Weighted cluster bounds for the extended Hubbard model on the diamond lattice at n = 1/4

Spin-½ electrons move on an infinite three-dimensional lattice with sites A and B in each cell. Each cell's bonds, with the far end's cell offset in brackets, are A–B, B–A(1,0,0), B–A(0,1,0), B–A(0,0,1). Each site has four bonds.

  H = Σ_bonds [−t T_ij + V n_i n_j] + Σ_sites U d_i,

with T_ij = Σ_σ (c†_iσ c_jσ + h.c.), n_i = n_i↑ + n_i↓ and d_i = n_i↑ n_i↓. Here t = 1, V = −0.5 and U = 2. There are n = 1/4 electrons per site, or 1/2 per cell, and e is the ground-state energy per site. How well do clusters of 2 to 8 sites bound e from below?

Bounds are rounded outwards (lower ones down, upper ones up), and levels are rounded down unless marked “about”; a tiny safety margin can shift even round values. Unless stated otherwise, gaps and percentages come from the printed numbers.

Single bonds. Sharing each site's terms equally among its bonds writes H as a sum of two-site operators h.
  4 per cell: h = −T_12 − 0.5 n_1 n_2 + 0.5(d_1 + d_2). Its covalent and even ionic singlets form [[−0.5, −2], [−2, 0.5]]. With N = 0 to 4 electrons the lowest levels are 0, −1, −0.5√17 ≥ −2.0616, −1.5 and −1.
A bond holds N = 1/2 on average, and the cheapest mixture has N = 0 and 2, with weights 3/4 and 1/4, so e ≥ 2 × [3/4 × (0) + 1/4 × (−2.0616)] = −1.0308.

Upper bounds come from trial states. Uncorrelated sites, filled at random so as to minimize just the on-site terms, have energy −0.0625. A Hartree–Fock state with no appreciable local spins and about equal densities on all sites gives e ≤ −0.7577. Separate rods holding 3/4 of the bonds, in matrix-product states of bond dimension 50, give e ≤ −0.6552. A gap is the distance from a lower bound to −0.7577, relative to the energy −0.0625 + 0.7577 = 0.6952 gained over the uncorrelated sites.

Anderson's clusters. Averaging a ground state over the lattice's symmetries keeps its energy and gives equivalent terms equal means. All sites are equivalent. So if a cluster operator h has the same total coefficient, for each type of term, as one cell of H − μ Σ n_i, then 2e − 0.5μ = ⟨h⟩, which is at least the lowest level λ of h over all sectors of particle number and Sᶻ. Each bound has its own best μ, and a cluster's means refer to a mixture of the lowest states of h with the right density. The table gives the lower bound on e when each total is shared equally, and when the shares are optimized. Sites are named by position, so B100 is site B of cell (1,0,0).
row | sites | shape | bonds | largest sector | equal weights | optimized | gap | seconds
(a) | A000 B000 A001 | path | 2 | 9 | −1.0814 | −1.0191 | 38% | <0.1
(b) | A000 B000 A001 A010 | star | 3 | 36 | −1.1715 | −1.0138 | 37% | <0.1
(c) | A000 B000 A001 A010 A100 | star | 4 | 100 | −1.2645 | −1.0108 | 36% | <0.1
(d) | B000 A001 B001 A010 B010 A011 | 6-ring | 6 | 400 | −1.0091 | −1.0091 | 36% | <0.1
(e) | A000 B000 A001 B001 A010 A100 | tree | 5 | 400 | −1.2590 | −1.0089 | 36% | 0.3
(f) | A001 B001 B010 A011 B100 A101 A110 | 6-ring, one dangling site | 7 | 1225 | −1.0596 | −1.0077 | 36% | 0.8
(g) | A001 B001 A002 B010 A011 B011 A101 | tree | 6 | 1225 | −1.2845 | −1.0076 | 36% | 1
(h) | B000 A001 B001 A010 B010 B100 A101 A110 | 8-ring | 8 | 4900 | −1.0068 | −1.0068 | 36% | 1
(i) | A011 B011 A012 A021 B101 B110 A111 B111 | tree | 7 | 4900 | −1.3319 | −1.0066 | 36% | 3
With equal weights (b), (c), (e), (f), (g) and (i) each lose to some smaller cluster.

Number the sites as listed, from 1. Row (a) has bonds 12 23. Its optimized weights, at μ = −4.08, round to
  h = −4(T_12 + T_23)/2 + 2.15(d_1 + d_3)/2 + 1.85 d_2 − 2(n_1 n_2 + n_2 n_3)/2 + 4(n_1 + n_3)/2 + 4.16 n_2.
With 0, 1, 2, … electrons the lowest levels are about 0.000, 0.05, 0.005, 1.60, 3.56, 7.91, 12.32. The proved minimum gives e ≥ [−0.0001 − 4.08 × 0.5]/2 ≥ −1.0201. A separate certificate, not shown, has less rounded coefficients, and its own minimum over all particle numbers gives −1.0191.

Row (c) has bonds 12 23 24 25. Its optimized weights, at μ = −4.04, round to
  h = −4(T_12 + T_23 + T_24 + T_25)/4 + 2.09(d_1 + d_3 + d_4 + d_5)/4 + 1.91 d_2 − 2(n_1 n_2 + n_2 n_3 + n_2 n_4 + n_2 n_5)/4 + 4(n_1 + n_3 + n_4 + n_5)/4 + 4.08 n_2.
The levels are about 0.000, 0.016, −0.003, 0.86, 1.68, 2.53, 3.66, 4.76, 5.81, 8.77, 12.16. The proved minimum gives e ≥ [−0.0026 − 4.04 × 0.5]/2 = −1.0113. A separate certificate with less rounded coefficients gives −1.0108.

Row (e) has bonds 12 23 25 26 34. Its optimized weights, at μ = −4.04, round to
  h = −1.68(T_12 + T_25 + T_26)/3 − 1.03 T_23 − 1.29 T_34 + 0.86(d_1 + d_5 + d_6)/3 + 1.26 d_2 + 1.18 d_3 + 0.7 d_4 − 0.93(n_1 n_2 + n_2 n_5 + n_2 n_6)/3 − 0.53 n_2 n_3 − 0.54 n_3 n_4 + 1.69(n_1 + n_5 + n_6)/3 + 2.78 n_2 + 2.33 n_3 + 1.28 n_4.
The levels are about 0.000, 0.013, 0.003, 0.41, 0.85, 1.32, 1.82, 2.45, 3.05, 4.63, 6.37, 9.24, 12.16. The proved minimum gives e ≥ [−0.0001 − 4.04 × 0.5]/2 ≥ −1.0101. A separate certificate with less rounded coefficients gives −1.0089.

Row (i) has bonds 12 23 24 27 57 67 78. In its certificate, at μ = −3.65, h is the sum over rows of the coefficient times the average of the operators.
operators | equal share | mean at equal shares (uncertified) | optimized coefficient, rounded
T_ij, total −4:
  T_12, T_23, T_24, T_57, T_67, T_78 | 6/7 | 0.56 | −1.25
  T_27 | 1/7 | 1.24 | −2.75
d_i, total 4:
  d_1, d_3, d_4, d_5, d_6, d_8 | 3/4 | 0.003 | 0.65
  d_2, d_7 | 1/4 | 0.08 | 3.35
n_i n_j, total −2:
  n_1 n_2, n_2 n_3, n_2 n_4, n_5 n_7, n_6 n_7, n_7 n_8 | 6/7 | 0.04 | −0.81
  n_2 n_7 | 1/7 | 0.23 | −1.19
n_i, total 7.3:
  n_1, n_3, n_4, n_5, n_6, n_8 | 3/4 | 0.12 | 0.68
  n_2, n_7 | 1/4 | 0.63 | 6.62
The levels are about 0.00, −0.09, −0.188, −0.12, −0.05, 0.03, 0.11, 0.18, 0.31, 0.45, 0.58, 0.71, 0.84, 1.18, 1.51, 6.03, 10.60. The proved minimum gives e ≥ [−0.1882 − 3.65 × 0.5]/2 = −1.0066. Equal weights let ⟨T_27⟩ exceed ⟨T_12⟩ by 0.68, and the optimum brings both to about 0.50.

Reweighting (i) gains 0.3253, or 57% of its gap at equal weights. By the unrounded bounds of separate runs, reweighting only n_i gives over 99% of that gain, only T_ij gives 40%, only d_i gives 37% and only n_i n_j gives 20%. Reweighting all but n_i gives 71%, all but T_ij gives over 99%, all but d_i gives over 99% and all but n_i n_j gives over 99%.

The gap 0.2489 of (i) splits among the terms of H by the difference of their uncertified means:
term | coefficient per site | mean in the bound | in the best trial state | part of the gap
T_ij | −2 | 0.4973 | 0.3719 | 0.251
d_i | 2 | 0.0104 | 0.0156 | 0.010
n_i n_j | −1 | 0.0330 | 0.0452 | −0.012

Result: −1.0066 ≤ e ≤ −0.7577, a gap of 36%. The lower bound comes from row (i), as worked above.